Zero-range trimers of two identical ¹⁷⁴Yb bosons and one ⁵²Cr atom

Two identical ¹⁷⁴Yb bosons and one ⁵²Cr atom are at rest in the continuum, with orbital angular momentum L = 0. Units are such that ħ²/2m = 26/87 and 1. The ¹⁷⁴Yb–⁵²Cr pairs alone have zero-range s-wave forces, which act only while the third particle's wave number q is below Λ = 1. The scattering length is a = −50, −200, −1000, ∞, 1000, 100 or 20. Enclose the trimers' energies E = −B.

Bounds and ranges are rounded outwards (lower ends down, upper ends up), with λ rounded up. Percentage excesses and successive ratios come from the printed bounds.

Counting levels. Below the dimer threshold, the number of levels under −B equals the number of eigenvalues above 1 of the Skorniakov–Ter-Martirosian kernel K(q, q′) on 0 < q < Λ (Birman–Schwinger). With k = ħ²/2m, a pair ij and its spectator l have kinetic energy κp² + νq², where κ = kᵢ + kⱼ and ν = kₗ + kᵢkⱼ/κ, and d(q) is the pair's inverse scattering amplitude. Passing a particle k from a pair κ to a pair κ′ contributes w/(π sin φ) times the Legendre function Q₀(z) = artanh(1/z), where sin φ = k/√(κκ′) and w counts the exchanges:
¹⁷⁴Yb–⁵²Cr has κ = 113/87 and ν ≈ 0.5289, so d(q) = √(0.4072q² + (87/113)B) − 1/a;
w = 1 and sin φ ≈ 0.7699 give K ≈ 0.4134 Q₀[((113/87)q² + (113/87)q′² + B)/(2qq′)]/√(d(q) d(q′)).
These decimals are rounded, and everything is calculated from the unrounded κ, ν and sin φ.

Scale invariance. At B = 1/a = 0 and without the cut-off, K multiplies q^(is − 1/2) by 2w sinh(φs)/[s sin 2φ cosh(πs/2)]. At s = 0 and φ ≈ 0.87870 this becomes 2wφ/sin 2φ, which is at most λ = 1.789. It falls to 1 at s₀ ∈ [0.81843, 0.81844], so when every a is infinite there is an Efimov tower, with energy ratios tending to exp(2π/s₀) ≈ 2158. Since Q₀ is positive and falls as B grows, Schur's test rules out levels below −B if d(q) ≥ λq√(ν/κ) for all q < Λ. Take a = ∞. The worst q is Λ, so B ≤ κ(λΛ√(ν/κ) + 1/a)² − νΛ² ≤ 1.17.

Sharper tests. A trace of K² or K⁴ below 1 also excludes levels. For two-sided bounds, K is interpolated at n Gauss points on each of about 8 panels (more at shallower depths). Analyticity bounds the error in the Hilbert–Schmidt norm by a δ ∝ 3⁻ⁿ, and no eigenvalue moves by more. For the lowest level:
test | B ≥ | B ≤ | its excess over the best lower bound | time
Schur's test | – | 1.17 | 21153% | <0.01 s
tr K² < 1 | – | 0.00805 | 46% | 0.04 s
tr K⁴ < 1 | – | 0.0056425 | 2.5% | 0.05 s
n = 7, δ ≈ 0.11 | 0.00034 | 0.015 | 172% | 0.09 s
n = 10, δ ≈ 0.0040 | 0.00528 | 0.00574 | 4.3% | 0.05 s
n = 14, δ ≈ 5.0×10⁻⁵ | 0.005502 | 0.005508 | 0.053% | 0.09 s
n = 19, δ ≈ 2.1×10⁻⁷ | 0.005505058 | 0.005505104 | 0.00084% | 0.1 s
At that level K's largest eigenvalues in size are about 1.000, 0.335, 0.115, 0.043 and 0.017; all but the 1 are slack in the traces. As the depth below threshold shrinks, the three highest eigenvalues rise (uncertified; the trace runs over all, unrounded):
depth | first | second | third | tr K²
0.6 | 0.1888 | 0.0100 | 0.00072 | 0.03574
0.06 | 0.6148 | 0.1139 | 0.0247 | 0.3916
0.006 | 0.9888 | 0.3264 | 0.1107 | 1.099
0.0006 | 1.230 | 0.5598 | 0.2433 | 1.902
6×10⁻⁵ | 1.383 | 0.7693 | 0.3945 | 2.721
6×10⁻⁷ | 1.552 | 1.085 | 0.6880 | 4.364
6×10⁻⁹ | 1.635 | 1.288 | 0.9289 | 6.007

The spectrum, with n = 19 (14 for the last column) and up to five levels. Depths are measured from the threshold.
a | threshold B | depths of the levels | any other is shallower than
−50 | 0 | [0.001524, 0.001525] | 5×10⁻¹²
−200 | 0 | [0.004379, 0.004380] | 5×10⁻¹²
−1000 | 0 | [0.005273, 0.005274] | 5×10⁻¹²
∞ | 0 | [0.0055050, 0.0055052]; [2.5374×10⁻⁶, 2.5376×10⁻⁶]; [1.1756×10⁻⁹, 1.1758×10⁻⁹] | 5×10⁻¹²
1000 | 1.299×10⁻⁶ | [0.005738, 0.005739]; [7.956×10⁻⁶, 7.957×10⁻⁶]; [1.999×10⁻⁸, 2.000×10⁻⁸] | 1×10⁻¹⁰
100 | 0.0001299 | [0.007858, 0.007859]; [5.040×10⁻⁵, 5.041×10⁻⁵] | 1×10⁻⁸
20 | 0.003247 | [0.01742, 0.01743]; [2.929×10⁻⁵, 2.930×10⁻⁵] | 3×10⁻⁷
At a = ∞ successive ratios lie in [2169, 2170] and [2158, 2159], against the limit of about 2158. At a = −50, −200 and −1000 the trimer is Borromean, as no pair binds.